Building the Kantorovich potential of three electrons on 7 sites of a square lattice

A finite lattice model has three electrons, at most one per site. The sites are A (1,0), B (0,1), C (1,1), D (0,2), E (1,2), F (0,3), G (1,3):

    A
  B C
  D E
  F G

The Coulomb pair energy 120/r is rounded to w = 120, 85, 60, 54, 40, 38 at squared distances r² = 1, 2, 4, 5, 9, 10. The mean occupations are ρ = A 0.25, B 0.45, C 0.3, D 0.55, E 0.35, F 0.65, G 0.45. A plan is a mixture of configurations (lists of occupied sites) with these means, and V is the least mean repulsion of any plan. No quantum state with these occupations has less.

The pair energies are
   B   C   D   E   F   G
A 85 120  54  60  38  40
B    120 120  85  60  54
C         85 120  54  60
D            120 120  85
E                 85 120
F                    120

Given any potential u on the sites, call a configuration's repulsion minus its sum of u its net energy. If c is the lowest of the 35 net energies, averaging gives V ≥ c + Σ u_i ρ_i. Start from the Hartree potential Σ_{j≠i} w_ij ρ_j, rounded: u = A 168, B 216, C 235, D 251, E 265, F 202, G 219. The lowest is CDG, with c = 230 − 235 − 251 − 219 = −475, so V ≥ −475 + 670.35 = 195.35.

If every lowest configuration has at most k electrons in a set S, but ρ(S) > k, raising u on S by δ gains δ(ρ(S) − k), until a fuller configuration ties. Each step scans many sets for an S with a large gain. It lists the configurations that are lowest, then one that ties with them soonest and its present net energy.
1. S = ABF has ρ = 1.35 but gets none from CDG. BEF has 2 there, at 230 − 216 − 265 − 202 = −453, so δ = 22/2 = 11. Now u = (179, 227, 235, 251, 265, 213, 219), c = −475, V ≥ 210.2.
2. S = DF has ρ = 1.2 but gets 1 from BEF, CDG. CDF has 2 there, at 259 − 235 − 251 − 213 = −440, so δ = 35. Now u = (179, 227, 235, 286, 265, 248, 219), c = −510, V ≥ 217.2.
3. S = FG has ρ = 1.1 but gets 1 from BEF, CDF, CDG. CFG has 2 there, at 234 − 235 − 248 − 219 = −468, so δ = 42. Now u = (179, 227, 235, 286, 265, 290, 261), c = −552, V ≥ 221.4.
4. S = ABDFG has ρ = 2.35 but gets 2 from BEF, CDF, CDG, CFG. ADG has 3 there, at 179 − 179 − 286 − 261 = −547, so δ = 5. Now u = (184, 232, 235, 291, 265, 295, 266), c = −562, V ≥ 223.15.
5. S = BDFG has ρ = 2.1 but gets 2 from ADG, BEF, CDF, CDG, CFG. BFG has 3 there, at 234 − 232 − 295 − 266 = −559, so δ = 3. Now u = (184, 235, 235, 294, 265, 298, 269), c = −568, V ≥ 223.45.

The lowest configurations can now be mixed into ρ, and such a plan attains the bound:
probability | configuration | repulsion | sum of u
0.35 | BEF | 85 + 60 + 85 = 230 | 798
0.25 | ADG | 54 + 40 + 85 = 179 | 747
0.2 | CDF | 85 + 54 + 120 = 259 | 827
0.1 | BFG | 60 + 54 + 120 = 234 | 802
0.1 | CDG | 85 + 60 + 85 = 230 | 798
Hence V = 0.35·230 + 0.25·179 + 0.2·259 + 0.1·234 + 0.1·230 = 223.45, which is 111.87 below the mean field, Σ_{i<j} w_ij ρ_i ρ_j ≈ 335.32. Relative to that 111.87, the gap was 25% initially, 12% after step 1, 1.8% after step 3 and 0.27% after step 4.